Two fermions and an impurity in a one-dimensional trap

Two identical fermions A of mass 1 and an atom B of mass 4 move on a continuous line, each in a harmonic trap with ħ = ω = 1. Pairs repel by gδ(x − x′), with g(AB) = 3. E is the lowest level of odd parity of the internal motion, without the centre of mass's ½.

Bounds are rounded outwards (lower ones down, upper ones up). Gaps come from the printed numbers.

In mass-scaled coordinates this is a plane oscillator, where a pair of reduced mass μ makes a δ line of strength γ = g√μ: 3√(4/5) = 2.6833 for AB. Each ordering fills a wedge of angle φ, with cos²φ = (1/2) × (4/5)/1² = 2/5 (50.768°) for AAB and cos²φ = (4/5) × (4/5)/4² = 1/25 (78.463°) for ABA. Free levels are 2, 4, 4, 6, 6, 6, 8, 8, …, and hard cores on all three pairs give 1 + 180°/78.463° in ABA, so 2 ≤ E ≤ 3.295.

In the free state with (0, 1) quanta along and across AA, √π V = 2 × 2.6833 × 3/5 ≈ 3.220, so first order estimates 2 + 3.220/√π = 3.817, beyond even the hard-core value.

Weinstein weakens each line by letting it act on only n Hermite modes. With G their free resolvent, each negative eigenvalue of 1/γ + G(ε) is a level lifted above ε. Take ε = 2.84 and the mode x exp(−x²/2), which leaves 1.34 for the motion across. On one line G = Γ(−0.42)/2Γ(0.08) = −0.1525. Between lines whose directions differ by θ, √π G = Σⱼ C(2j, j) 4⁻ʲ cos²ʲ⁻¹θ (cos²θ − 2j sin²θ)/(2j + 2 − ε):
AB and the other AB, θ = 180° − 78.463°: −√(1/25) × [−1/0.84 − (47/50)/1.16 − (57/1000)/3.16 − 0.00286/5.16 − 0.000134/7.16 + …], so the whole series gives G = 0.2279.
On the normalized difference of the AB modes, 1/γ + G = 0.3727 − 0.1525 − 0.2279 ≈ −0.0077. Of one free level under 2.84, none can stay, so E ≥ 2.84. At 2.89, 0.046 lifts zero of one, too few.

Rayleigh–Ritz with polynomials in each wedge's polar coordinates gives upper bounds. Gaps are relative to the shift from 2, about 0.852.
n | trial functions | lower | upper | gap | time
1 | 4 | 2.84 | 3.08 | 28% | 20 ms
2 | 12 | 2.85111 | 2.85190 | 0.093% | 20 ms
4 | 40 | 2.851572 | 2.851652 | 0.0094% | 30 ms
8 | 84 | 2.851636 | 2.851649 | 0.0015% | 30 ms
16 | 180 | 2.8516465 | 2.8516487 | 0.00026% | 50 ms
32 | 288 | 2.85164825 | 2.85164861 | 4.2×10⁻⁵% | 0.11 s
So 2.85164825 ≤ E ≤ 2.85164861.

The same methods enclose the other low levels of this symmetry.
level | free | bounds (lower at n = 8) | all cores hard
second | 4 | [4.259857, 4.259860] | 1 + 180°/50.768° ≈ 4.546 in AAB
third | 4 | [4.787613, 4.787653] | 3 + 180°/78.463° ≈ 5.294 in ABA
fourth | 6 | [6.232044, 6.232052] | 3 + 180°/50.768° ≈ 6.546 in AAB
fifth | 6 | [6.736502, 6.736587] | 5 + 180°/78.463° ≈ 7.294 in ABA
sixth | 6 | [6.989993, 6.989995] | 1 + 540°/78.463° ≈ 7.882 in ABA

Scaling all couplings:
g(AB) | lower at n = 16 | upper
0.3 | 2.1661383 | 2.1661385
1.5 | 2.5971261 | 2.5971269
6 | 3.0504962 | 3.0505002
30 | 3.2439433 | 3.2439505